Density-matrix conditions for a 10-site piece of the triangular lattice in the Hubbard model

The sites, with one orbital each, lie on a triangular grid:

   1           2
 3   4   5   6   7
       8   9
        10

The 15 nearest-neighbour bonds are 3–4–5–6–7, 8–9–10, 1–3, 1–4, 2–6, 2–7, 4–8, 5–8, 5–9, 6–9 and 8–10. The Hamiltonian is H = −t Σ hᵢⱼ + U Σ nᵢ↑nᵢ↓, where hᵢⱼ = Σσ (c†ᵢσ cⱼσ + h.c.) hops along a bond. Here t = −1 and U = 4, so energies are in units of |t|.

We bound E₀, the lowest energy of this finite lattice model with 11 electrons and any spin, by minimizing ⟨H⟩ under conditions that every two-electron density matrix obeys. The dual solutions are verified in interval arithmetic.

Bounds are rounded outwards (lower ones down, upper ones up). Gaps, gains and their percentages come from the printed numbers.

The one-electron levels are −1.861, −1.822, −1.496, −1 (twice), −0.254, 0.262, 1.636, 2.115 and 3.420, so 11 free electrons leave an open shell, with one in the orbital at −0.254. The best determinant found gives E₀ ≤ −3.246 and a Lanczos vector of spin 1/2 over 52,920 determinants gives E₀ ≤ −4.747, a correlation energy of 1.501.

Averaged over spin rotations and the eight permutations of the sites that preserve H, the one- and two-electron density matrices have 696 distinct entries, which fix ⟨H⟩ and are tied by ⟨Σnᵢ⟩ = 11 and ⟨c†c(Σnᵢ − 11)⟩ = 0. Condition D asks for ⟨A†A⟩ ≥ 0 for every combination A of products cc, which gives blocks of 55 singlet and 45 triplet pairs. Alone, it lets all 55 electron pairs take the ground state of two electrons with the one-body terms divided by 10. That energy is at least −0.3395 for a singlet and −0.3683 for a triplet, so E₀ ≥ 55×(−0.3683) = −20.2565. This puts 5.50 electrons in one orbital.

Q does the same for c†c†, and G for c†c less a constant, with 100 charge and 100 spin operators. T1 and T2 ask for ⟨A†A + AA†⟩ ≥ 0 with A made of ccc or of c†cc, in which three-electron terms cancel; T2 has 1000 spin-½ and 450 spin-3/2 operators. Symmetry splits the blocks further.

conditions | largest block | seconds | E₀ ≥ | gap/correlation energy
DQ | 23 | 0.5 | −7.584 | 189%
DG | 36 | 1 | −5.766 | 68%
DQG | 36 | 1.2 | −5.521 | 52%
DQG + T1 | 101 | 4.1 | −5.175 | 29%
DQG + T2 terms within a bond | 41 | 1.3 | −5.504 | 50%
DQG + T2 terms on any two sites | 98 | 1.9 | −5.357 | 41%
DQG + T1 + T2 | 308 | 47 | −4.987 | 16%
DQG at Sᶻ = ½, without the spin average | 71 | 12 | −5.401 | 44%

The optima found violate the missing conditions by these lowest eigenvalues, for A with a unit vector of coefficients over distinct products of spin orbitals.

optimum | Q (singlet, triplet) | G (charge, spin) | T1 (spin ½, 3/2) | T2 (spin ½, 3/2)
D | −4.5, −1.8 | −25, −6.4 | −4.5, −1.8 | −25, −6.4
DQ | imposed | −0.38, −0.43 | −0.11, −0.058 | −0.53, −0.49
DG | −0.11, −0.035 | imposed | −0.11, −0.052 | −0.15, −0.062
DQG | imposed | imposed | −0.047, −0.027 | −0.063, −0.043
DQG + T1 | imposed | imposed | imposed | −0.023, −0.025

A most violated T2 operator at the DQG optimum has 0.3%, 58.4% and 41.3% of its weight on one, two and three sites. Of the 0.534 that T1 and T2 gain together, T1 alone brings 65% and T2 within bonds 3%. Taking one block out of DQG lowers its unrounded bound by 0.330 for G's spin block, 0.200 for Q's singlets, 0.111 for D's singlets, 0.069 for G's charge block and 0.006 for Q's triplets, and by under 0.001 for D's triplets. Some of the uncertified optimal moments compare with the symmetry-averaged trial state's as follows.

moment | DQ | DQG | all five | trial state
⟨n₁⟩ | 1.120 | 1.120 | 1.113 | 1.119
⟨n₄⟩ | 1.098 | 1.098 | 1.109 | 1.117
⟨n₅⟩ | 1.072 | 1.080 | 1.081 | 1.043
⟨n₈⟩ | 1.104 | 1.104 | 1.108 | 1.121
⟨n₁₀⟩ | 1.046 | 1.036 | 1.031 | 1.003
⟨n₁↑n₁↓⟩ | 0.142 | 0.174 | 0.178 | 0.187
⟨n₄↑n₄↓⟩ | 0.127 | 0.172 | 0.203 | 0.222
⟨n₅↑n₅↓⟩ | 0.112 | 0.161 | 0.185 | 0.179
⟨n₈↑n₈↓⟩ | 0.132 | 0.169 | 0.194 | 0.219
⟨n₁₀↑n₁₀↓⟩ | 0.093 | 0.112 | 0.120 | 0.122
⟨h₁₃⟩ | −1.438 | −1.260 | −1.313 | −1.367
⟨h₁₄⟩ | −0.720 | −0.720 | −0.681 | −0.672
⟨h₄₅⟩ | −0.867 | −0.815 | −0.877 | −0.979
⟨h₄₈⟩ | −0.737 | −0.748 | −0.768 | −0.681
⟨h₅₈⟩ | −0.577 | −0.616 | −0.593 | −0.518
⟨S₁·S₃⟩ | −0.995 | −0.447 | −0.457 | −0.474
⟨S₁·S₄⟩ | −0.225 | −0.111 | −0.071 | −0.055
⟨S₄·S₅⟩ | −0.377 | −0.159 | −0.167 | −0.191
⟨S₄·S₈⟩ | −0.264 | −0.124 | −0.115 | −0.043
natural occupation 5 | 1.839 | 1.750 | 1.770 | 1.803
natural occupation 6 | 0.939 | 0.947 | 0.915 | 1.043
natural occupation 7 | 0.384 | 0.548 | 0.500 | 0.267

As U varies, the first three rungs give these lower bounds.

U | best determinant | trial spin | E₀ ≤ | DQ | DG | DQG | last gap/correlation energy
−4 | −27.425 | 1/2 | −28.948 | −149.065 | −30.165 | −30.086 | 75%
1 | −11.584 | 1/2 | −11.719 | −12.220 | −11.807 | −11.780 | 45%
2 | −8.579 | 1/2 | −9.117 | −10.427 | −9.439 | −9.349 | 43%
4 | −3.246 | 1/2 | −4.747 | −7.584 | −5.766 | −5.521 | 52%
8 | 3.323 | 1/2 | 1.594 | −2.864 | −0.798 | 0.049 | 89%
16 | 12.769 | 1/2 | 11.148 | 5.669 | 5.815 | 9.064 | 129%